Sum-rule bounds on the Van Vleck susceptibility of ketene

Ketene, H₂CCO, is planar (yz), with C–C′–O in that order along the twofold axis z. It has C–H = 1.09 Å, C–C′ = 1.32 Å, C′–O = 1.16 Å and ∠HCC′ = 120°. Ĥ is the Coulomb Hamiltonian of 10 electrons (12 more are frozen) in 10 orbitals: 7a₁² 1b₂² 1b₁² 2b₂² 2b₁² of Hartree–Fock (RHF) in aug-cc-pVDZ, and the 5 virtual combinations spanning their coupled response to a magnetic field along z. Its rounded integrals define a finite-basis problem, not the continuum one. Energies are in Eh, with totals counted from E(RHF) = −151.748 Eh. The Fock levels are 7a₁ −0.682 (40% on C), 1b₂ −0.654 (29% on C), 1b₁ −0.646 (64% on O), 2b₂ −0.562 (43% on O), 2b₁ −0.365 (63% on C), v₁ 0.133 (59% on C′), v₂ 0.352, v₃ 0.668, v₄ 0.800 and v₅ 0.840. Percentages are uncertified weights of orbitals on sets of like atoms and, below, of vectors in excitations i → a of the RHF determinant (only the largest are listed).

ψ is the lowest of 5048 ¹A₁ states (in C₂v). An excited state n, at ω above it, has strength s = |⟨n|L_z|ψ⟩|², with the electrons' angular momentum taken about the centre of nuclear charge. Bound ξ_zz = ½Σs/ω in atomic units, from the sums m_k = Σsωᵏ, which are expectation values in ψ, and a sharp floor under ω. Bounds are rounded outwards. Widths are taken from the printed bounds; other table entries, intermediate steps and diagnostics use unrounded values.

L_z takes ψ into 4948 excited ¹A₂ states, as 29% 2b₂ → v₂, 29% 2b₁ → v₁ and 20% 7a₁ → v₃. The lowest (93% 2b₁ → v₁) has ω ≥ Δ = 0.159. Both ψ and Δ come from an untimed diagonalization, and are then verified. The sums are m₀ = 1.36373, m₁ = 0.786642, m₂ = 0.603802 and m₃ = 0.538253. Putting every ω at Δ gives Unsöld's ξ_zz ≤ ½m₀/Δ = 0.68187/0.159 ≈ 4.29. The mean is a₁ = m₁/m₀ = 0.57683, so by convexity ξ_zz ≥ 0.68187/0.57683 ≈ 1.18. With the variance b₁² = m₂/m₀ − a₁² ≈ 0.11002, the worst case is a 2×2 matrix with elements a₁, b₁ and a* that has one level at Δ. That needs a* = 0.159 + 0.11002/(0.57683 − 0.159) ≈ 0.4223, so ξ_zz ≤ 0.68187/(0.57683 − 0.11002/0.4223) ≈ 2.16. From m₃ the true element is a₂ ≈ 0.6892, and 0.68187/(0.57683 − 0.11002/0.6892) ≈ 1.63 is a lower bound again. In general the sums through m_2k fix k Lanczos steps, and ξ_zz = ½m₀/(a₁ − b₁²/(a₂ − b₂²/…)). As the derivatives of 1/ω alternate in sign, this is too low when cut off after a_k (Gauss), and too high when closed by the a* that puts a pole at Δ (Radau):
k | a_k | b_k | a* | ξ_zz ≥ | ≤ | width/middle
1 | 0.5768 | 0.3317 | 0.4223 | 1.18 | 2.16 | 59%
2 | 0.6892 | 0.4599 | 0.9513 | 1.63 | 2.00 | 20%
3 | 1.390 | 0.7761 | 1.533 | 1.83 | 1.97 | 7.4%
4 | 1.800 | 0.7536 | 2.286 | 1.938 | 1.967 | 1.5%
5 | 2.775 | 1.006 | 2.228 | 1.9607 | 1.9663 | 0.29%
6 | 3.057 | 1.237 | 2.004 | 1.9645 | 1.9661 | 0.081%
7 | 3.480 | 1.539 | 1.763 | 1.96527 | 1.96593 | 0.034%
8 | 3.553 | 1.868 | 2.108 | 1.96549 | 1.96585 | 0.018%

The 8 steps take 150 ms. At k = 2, Gauss puts the rounded strengths 0.796 at 0.297 and 0.568 at 0.969, and Radau 0.437 at 0.159, 0.827 at 0.704 and 0.100 at 1.355. The uncertified spectrum's main lines are 0.411 at 0.159 (93% 2b₁ → v₁), 0.440 at 0.592 (89% 2b₂ → v₂) and 0.145 at 0.668 (62% 1b₂ → v₂). Radau's pole at Δ gives 69% of its bound, and the real level 66% of ξ_zz. The upper side has 9.0% of the unrounded slack.

For comparison, coupled Hartree–Fock with all electrons and all of aug-cc-pVDZ gives ξ_zz = 2.24 (uncertified).